Combining N-representability conditions on a budget: 8 electrons in 7 orbitals of NiCl(CO)₃⁻

NiCl(CO)₃⁻, square planar at the metal. It lies in the yz plane. Bond lengths in Å: C7–O8 1.15. We keep 8 electrons in 7 localized RHF/6-31G orbitals, and freeze the other 80. Filled in the mean field: 1 = σ(C7–O8), 2 = π(C7–O8), 3 = πx(C7–O8), 4 = px(C3) + px(C5) + px(C7). Empty: 5 = px(C3) − px(C7) + px(O8), 6 = π*(C7–O8), 7 = σ*(C7–O8).

H = Σ h_pq E_pq + ½ Σ (pq|rs)(E_pq E_rs − δ_qr E_ps), where E_pq = a_p†a_q + b_p†b_q, and a and b annihilate up and down electrons. Our bounds are for this finite model, defined by these rounded integrals, with h_pq = h_qp, (pq|rs) = (qp|rs) = (rs|pq) and all others zero. Repulsion integrals under 5 were replaced by their mean field. All energies are in millihartree.
h11 = −5158, h22 = −3887, h33 = −3873, h44 = −1687, h55 = −2515, h66 = −3100, h77 = −3112, h17 = 460, h26 = 407, h34 = −360, h35 = −458, h45 = 452
(11|11) = 933, (11|22) = 664, (11|33) = 663, (11|44) = 223, (11|55) = 452, (11|66) = 579, (11|77) = 772, (22|22) = 627, (22|33) = 581, (22|44) = 200, (22|55) = 382, (22|66) = 518, (22|77) = 590, (33|33) = 649, (33|44) = 199, (33|55) = 394, (33|66) = 471, (33|77) = 584, (44|44) = 284, (44|55) = 271, (44|66) = 241, (44|77) = 231, (55|55) = 404, (55|66) = 420, (55|77) = 447, (66|66) = 565, (66|77) = 566, (77|77) = 703
(12|12) = 84, (13|13) = 83, (14|14) = 5, (15|15) = 19, (16|16) = 28, (17|17) = 167, (23|23) = 27, (25|25) = 9, (26|26) = 145, (27|27) = 33, (34|34) = 16, (35|35) = 95, (36|36) = 12, (37|37) = 32, (45|45) = 64, (47|47) = 6, (56|56) = 17, (57|57) = 31, (67|67) = 44
(11|17) = −105, (11|26) = −70, (11|34) = 68, (11|35) = 86, (11|45) = −99, (22|17) = −98, (22|26) = −114, (22|34) = 47, (22|35) = 102, (22|45) = −72, (33|17) = −119, (33|26) = −118, (33|34) = 46, (33|35) = 137, (33|45) = −68, (44|17) = 24, (44|26) = 33, (44|34) = −5, (44|35) = −35, (44|45) = 19, (55|17) = 16, (55|26) = 22, (55|34) = 36, (55|35) = −9, (55|45) = −51, (66|17) = 12, (66|26) = 24, (66|34) = 54, (66|35) = 13, (66|45) = −92, (77|17) = −56, (77|26) = −33, (77|34) = 62, (77|35) = 55, (77|45) = −100
(12|16) = −8, (12|27) = −15, (12|67) = 51, (13|14) = 13, (13|15) = 7, (13|37) = −23, (13|47) = 10, (13|57) = −41, (14|15) = −6, (14|47) = 5, (14|57) = −11, (15|37) = −22, (15|47) = −7, (15|57) = 7, (16|27) = 28, (16|67) = 8, (17|26) = 118, (17|34) = 10, (17|35) = −94, (17|45) = −21, (23|25) = 8, (23|36) = −11, (23|56) = −13, (25|36) = −11, (26|34) = 9, (26|35) = −94, (26|45) = −20, (34|45) = −29, (35|45) = 7, (37|47) = 6, (46|56) = −7, (47|57) = −11

What is the best lower bound on the energy E of the lowest singlet that we can find, if the conditions that we add to P, Q and G may cost 4000 in all? The variational 2-RDM (two-electron reduced density matrix) lower bound, or bootstrap, is a semidefinite program. Its unknowns are the one- and two-body moments (expectation values), and it minimizes ⟨H⟩ under conditions that the true state meets. The moments that it finds, the minimizer, need not be those of any state. They can be taken real, and averaged over spin rotations and the changes of orbitals' signs that leave H unchanged. We start with the sum rules ⟨N⟩ = 8, ⟨E_pq N⟩ = 8⟨E_pq⟩ and ⟨S²⟩ = 0, and with ⟨O†O⟩ ≥ 0 for every O that removes two electrons (the P condition), adds two (Q) or moves one (G).

For orbital 1, say, α1 = a1†a1, β1 = b1†b1, α1′ = 1 − α1, n1 = E11, m1 = 2 − n1, S1 is its spin, and z1, s1 and d1 project on zero, single and double occupation. A configuration lists the number of electrons in each orbital. The upper bound comes from a trial state, here the lowest singlet eigenvector, at −17112.224. Its main configurations, with their weights rounded down, are 2222000 94.4%, 2112110 1.3%, 2022020 1.3%, 2220200 0.69%, 1122011 0.48%, 2202200 0.47%. Numbers are computed in floating point unless they are called proved. Proved bounds are rounded outwards. Unproved energies and gains can be off by 1 in their last digit, as we round them so that they add up. Working uses the printed numbers, an expectation value given without working uses the unrounded moments, and a 0 may be a small number rounded.

P, Q and G give −17117.137, which leaves a gap of 4.913. We show a few of the moments, rounded, in units of 10⁻⁴. We mostly pick ones that differ a lot from the trial state's, or that a test below depends on.
moment | meaning | trial state | minimizer
z4 | orbital 4 empty | 72 | 98
m1m4 | holes in σ(C7–O8) times holes in orbital 4 | 3 | 87
m3n5 | holes in πx(C7–O8) times electrons in orbital 5 | 411 | 502
m4n5 | holes in orbital 4 times electrons in orbital 5 | 300 | 424
m4n6 | holes in orbital 4 times electrons in π*(C7–O8) | 14 | 278
n5n6 | electrons in orbital 5 times electrons in π*(C7–O8) | 181 | 402
E62E53 | electrons from π(C7–O8) to π*(C7–O8) and from πx(C7–O8) to orbital 5 | 2250 | 2433
Against the trial state, the minimizer changes the terms of H that move no electrons by +7.27. Among the others, it saves most on moving two electrons from π(C7–O8) and πx(C7–O8) to orbital 5 and π*(C7–O8) (−3.74), then a pair from orbital 4 to orbital 5 (−1.65), then a pair from σ(C7–O8) to σ*(C7–O8) (−1.63).
With K = n5 + n6 + n7 electrons excited, ⟨K(K − 1)⟩/⟨K⟩ would be 1 for double excitations alone. It is 1.05 in the trial state and 1.52 in the minimizer, whose excitations come in larger bunches.

Erdahl's T1 condition is ⟨O†O + OO†⟩ ≥ 0 for any sum O of products of three annihilators. The three-body terms cancel. T2 is like T1, but for products of a creator followed by two annihilators. The negative eigenvalues of the whole T1 matrix, over spin orbitals, add up to −1063 in those units, with most weight on products of the orbitals 456 (16%), 345 (11%), 245 (7%) and 355 (5%). Those of T2 add up to −4891, led by 4†35 (4%), 3†46 (3%), 5†35 (3%) and 5†56 (3%).

To find the numbered tests, we scan thousands of simple inequalities at the minimizer, and pick a few that it breaks, favouring short ones with a large estimated gain.

(1) X = m3 + m4 − n5, or 4 less the electrons in orbitals 3, 4 and 5, takes integer values, so X² ≥ X.
⟨X⟩ = ⟨m3 + m4 − n5⟩ = 351 + 215 − 463 = 103
⟨X²⟩ = ⟨m3 + m4 + n5 + 2 z3 + 2 z4 + 2 d5 + 2 m3m4 − 2 m3n5 − 2 m4n5⟩ = 351 + 215 + 463 + 2(64) + 2(98) + 2(149) + 2(119) − 2(502) − 2(424) = 37
⟨½X(X − 1)⟩ = ½(37) − ½(103) = −33, which is impossible. The trial state gives 5.2.

(2) X = α4′ + α7 − α1′ takes integer values, so X(X − 1) ≥ 0.
⟨½X(X − 1)⟩ = ⟨α1′ − α1′α4′ − α1′α7 + α4′α7⟩ = 66 − 24 − 63 + 3 = −18, which is impossible. The trial state gives 5.8.

(3) W = S4·S6 − S1·S4 vanishes unless orbital 4 has an unpaired electron. If only orbital 6 has one too, W ≥ −¾, and if only 1 has, W ≥ −¼. If both have, W is 0 in the quartet and ±½√3 in the doublets. So, rounding down, W ≥ −⅞ s4.
⟨⅞ s4 + S4·S6 − S1·S4⟩ = ⅞(19) + (−31) − 6 ≈ −20.4, which is impossible. The trial state gives 9.1.

(4) This tests a diagonal element of T1 on orbitals 3, 4 and 5, with u = a3a4a5, writing (u,v) for ⟨u†v + vu†⟩.
(u,u) = ⟨α3α4α5 + α3′α4′α5′⟩ = ⟨α5 + α3′α4′ − α3′α5 − α4′α5⟩ = 231 + 29 − 170 − 107 = −17, which is impossible. The trial state gives 4.6.

T2′ extends T2 by letting each of its two squares add its own single annihilators, on any of the same orbitals, to O. Braces limit O to some orbitals. Three sets in braces give the orbitals for each of O's three factors. Doublet or quartet limits O to that spin. We can ask that a few orbitals have a positive reduced density matrix, with only the electron numbers and spins that the other orbitals can complete. Its higher moments are new unknowns, shared with any other condition on those orbitals.
A condition's cost is its number of Lagrange multipliers: one for an equation or inequality, and r(r + 1)/2 for each spin block with r rows, which makes 3724 for P, Q and G. Its least eigenvalue is that of its matrix at the current minimizer, in the moments' units, with a row for each distinct product of operators. Its gain is the rise in the bound when we add it and solve again. A density matrix has a row for each allowed state. Higher moments are chosen to make the least eigenvalue as large as possible, even where kept conditions share them.
These are the candidates, each tried on its own. Some come from the tests. The others are of types drawn at random, with any orbitals picked from many choices for a large estimated gain, at this minimizer or at the one with another candidate added.
condition | cost | least eigenvalue | gain
(a) density matrix of {1,4,7} | 105 | −1.3 | 0.400
(b) density matrix of {3,4,5} | 105 | −3.7 | 0.791
(c) density matrices of {2,3,5}, {2,5,6}, {3,4,6} and {4,5,6} | 420 | −3.3 | 0.849
(d) doublet T1 on {2,4,5}{3,5,6}{4,5,6} | 465 | −47 | 0.565
(e) T2′ on {1,4,7} | 606 | −21 | 0.378
(f) density matrix of {1,4,5,7} | 902 | −0.56 | 0.726
(g) quartet T2 on {2,3,4,5,6} | 1275 | −46 | 0.932
(h) T2 on {1,4,5,7} | 2380 | −22 | 0.453

Do the gains add? We try some pairs.
conditions | cost | sum of their gains | gain together
(a) and (b) | 210 | 1.191 | 1.094
(a) and (f) | 1007 | 1.126 | 0.726
(a) and (g) | 1380 | 1.332 | 1.251
(b) and (d) | 570 | 1.356 | 0.924
(b) and (g) | 1380 | 1.723 | 1.137
(d) and (e) | 1071 | 0.943 | 0.966
(d) and (h) | 2845 | 1.018 | 1.065
(e) and (f) | 1508 | 1.104 | 0.726
(e) and (h) | 2986 | 0.831 | 0.453
(f) and (g) | 2177 | 1.658 | 1.499
(f) and (h) | 3282 | 1.179 | 0.726
(g) and (h) | 3655 | 1.385 | 1.243
Of these pairs, (b) and (g) overlap most, by 0.586. (d) and (h) help each other most, by 0.047.

These are all the combinations that fit the budget and leave no room for another candidate.
conditions | cost | sum of their gains | gain together
(a), (b), (c), (d), (e), (f) and (g) | 3878 | 4.641 | 1.657
(a), (b), (c), (d) and (h) | 3475 | 3.058 | 1.353
(a), (b), (c), (e) and (h) | 3616 | 2.871 | 1.270
(a), (b), (c), (f) and (h) | 3912 | 3.219 | 1.423
(a), (b), (d), (e) and (h) | 3661 | 2.587 | 1.269
(a), (b), (d), (f) and (h) | 3957 | 2.935 | 1.455
(a), (b), (g) and (h) | 3865 | 2.576 | 1.474
(a), (c), (d), (e) and (h) | 3976 | 2.645 | 1.162
(a), (e), (f) and (h) | 3993 | 1.957 | 0.726
(b), (c), (d), (e) and (h) | 3976 | 3.036 | 1.326
(b), (e), (f) and (h) | 3993 | 2.348 | 1.330
We keep (a), (b), (c), (d), (e), (f) and (g). Adding up the separate gains would have made the same choice.

The gap is now 3.256. What is still wrong with the minimizer?
moment | meaning | trial state | minimizer
m2 | holes in π(C7–O8) | 524 | 572
m3 | holes in πx(C7–O8) | 308 | 343
n6 | electrons in π*(C7–O8) | 523 | 581
E62 | an electron from π(C7–O8) to π*(C7–O8) | 425 | 432
E62E53 | electrons from π(C7–O8) to π*(C7–O8) and from πx(C7–O8) to orbital 5 | 2250 | 2402
Against the trial state, the minimizer changes the terms of H that move no electrons by +6.54. Among the others, it saves most on moving two electrons from π(C7–O8) and πx(C7–O8) to orbital 5 and π*(C7–O8) (−2.72), then an electron from π(C7–O8) to π*(C7–O8) (−1.45), then two electrons from σ(C7–O8) and πx(C7–O8) to orbital 5 and σ*(C7–O8) (−1.38).

The negative eigenvalues of T1 add up to −196, led by 456 (10%), 167 (8%), 137 (7%) and 157 (6%). Those of T2 add up to −1157, led by 3†15 (3%), 2†16 (3%), 3†17 (3%) and 5†37 (3%).

Leaving out each addition in turn would lose 0.000, 0.063, 0.018, 0.008, 0.000, 0.163 and 0.132. So T2′ on {1,4,7}, for one, could now be dropped. For comparison, P, Q and G would leave 2.411 with all of T1 at a cost of 6958, or 0.199 with all of T2′ at a cost of 74781.

For the conditions that we kept, the Lagrange multipliers write H as a constant plus terms with nonnegative expectation values (a sum-of-squares certificate, too long to print). Rounding them and the trial state, checking in exact arithmetic and rounding the result outwards proves −17115.481 ≤ E ≤ −17112.223.
Evaluating the certificate in the trial state shows where the remaining gap is, rounded so as to add up: 0.091 in P, 0.380 in Q, 2.365 in G, 0.048 in the density matrix of {3,4,5}, 0.032 in the density matrices of {2,3,5}, {2,5,6}, {3,4,6} and {4,5,6}, 0.022 in doublet T1 on {2,4,5}{3,5,6}{4,5,6}, 0.128 in the density matrix of {1,4,5,7} and 0.190 in quartet T2 on {2,3,4,5,6}. The other conditions have under 0.001 each.